The spin of four strongly repelling electrons on a cube

The eight sites have one orbital each, and the 12 bonds are 1–2–3–4, 5–6–7–8, 1–4, 1–5, 2–6, 3–7, 4–8 and 5–8. The Hamiltonian is H = −t Σ hᵢⱼ + U Σ nᵢ↑nᵢ↓, where hᵢⱼ = Σσ (c†ᵢσ cⱼσ + h.c.) hops along a bond. Here t = 1, so energies are in units of t.

This finite Hubbard model holds four electrons, and E(S) is its lowest energy with total spin S. Which spin does the ground state have at large U, and from which U on can that be proved?

Each U that suffices for the proof is rounded up, and any U up to which a trial state wins is rounded down. Ratios come from the printed numbers.

The one-electron levels are ±3 and ±1 (three times). The fully polarized state fills the lowest four, for an energy of −6.0000 at any U. Let T be the hopping, P project on states with no doubly occupied site, and Q = 1 − P. At U = ∞ only PTP is left.

S | multiplets in P | in Q | lowest of T | lowest of PTP
0 | 140 | 196 | −8.0000 | −5.96191
1 | 210 | 168 | −8.0000 | −5.95136
2 | 70 | 0 | −6.0000 | −6.00000

The quintet wins at U = ∞, and since that state feels no repulsion, its energy E* ≈ −6.00000 is an upper bound at every U. For another spin, let γ be the height of PTP above E*, and κ the depth of T below E*, so that Q(H − E*)Q ≥ U − κ. With B = QTP, the Schur complement shows that this spin lies above E* once U > κ + ‖B(PTP − E*)⁻¹B†‖, and more crudely once U > κ + ‖B‖²/γ. For S = 0 the crude value is about 2.0000 + 20.78/0.03809. Keeping all of QHQ gives the exact U at which the spin passes E*. Each value is rounded up and verified (0.2 s in all), and covers every larger U.

S | κ | γ | ‖B‖² | U that suffices: crude | with the resolvent | with all of QHQ
0 | 2.0000 | 0.03809 | 20.78 | 548 | 230 | 224
1 | 2.0000 | 0.04864 | 14.24 | 295 | 145 | 140

So the ground state is a quintet for every U ≥ 224. The crude test asks for 2.4 times that, and the resolvent for 1.03 times. A trial state with S = 0 beats E* at U = 223 and below. Uncertified values of E(S) − E*, for the spins that depend on U, are:

U | S = 0 | S = 1
10 | −0.612 | −0.532
20 | −0.336 | −0.270
50 | −0.125 | −0.085
100 | −0.046 | −0.019
200 | −0.004 | 0.015
500 | 0.021 | 0.035
1000 | 0.029 | 0.042

Other electron numbers N < 8 go the same way.

N | E* | other S | κ | γ | ‖B‖² | U with the resolvent | with all of QHQ
2 | −5.2915 (S = 0) | 1 | −1.2915 | 1.2915 | 0.00 | 0 | 0
3 | −5.6580 (S = 1/2) | 3/2 | −0.6580 | 0.6580 | 0.00 | 0 | 0
5 | −5.9844 (S = 3/2) | 1/2 | 3.0156 | 0.4389 | 20.97 | 31.6 | 26.2
5 | the same | 5/2 | −0.9844 | 0.9844 | 0.00 | 0 | 0
6 | −4.7883 (S = 0) | 1 | 5.2117 | 0.1155 | 22.61 | 77 | 70.3
6 | the same | 2 | 3.2117 | 0.2782 | 14.24 | 27 | 22.8
6 | the same | 3 | −0.7883 | 0.7883 | 0.00 | 0 | 0
7 | −3.0000 (S = 7/2) | 1/2 | 8.0000 | 0.3749 | 26.51 | 47.9 | 39.7
7 | the same | 3/2 | 6.0000 | 0.2855 | 21.55 | 44.7 | 38
7 | the same | 5/2 | 4.0000 | 0.1419 | 12.84 | 36.3 | 31.7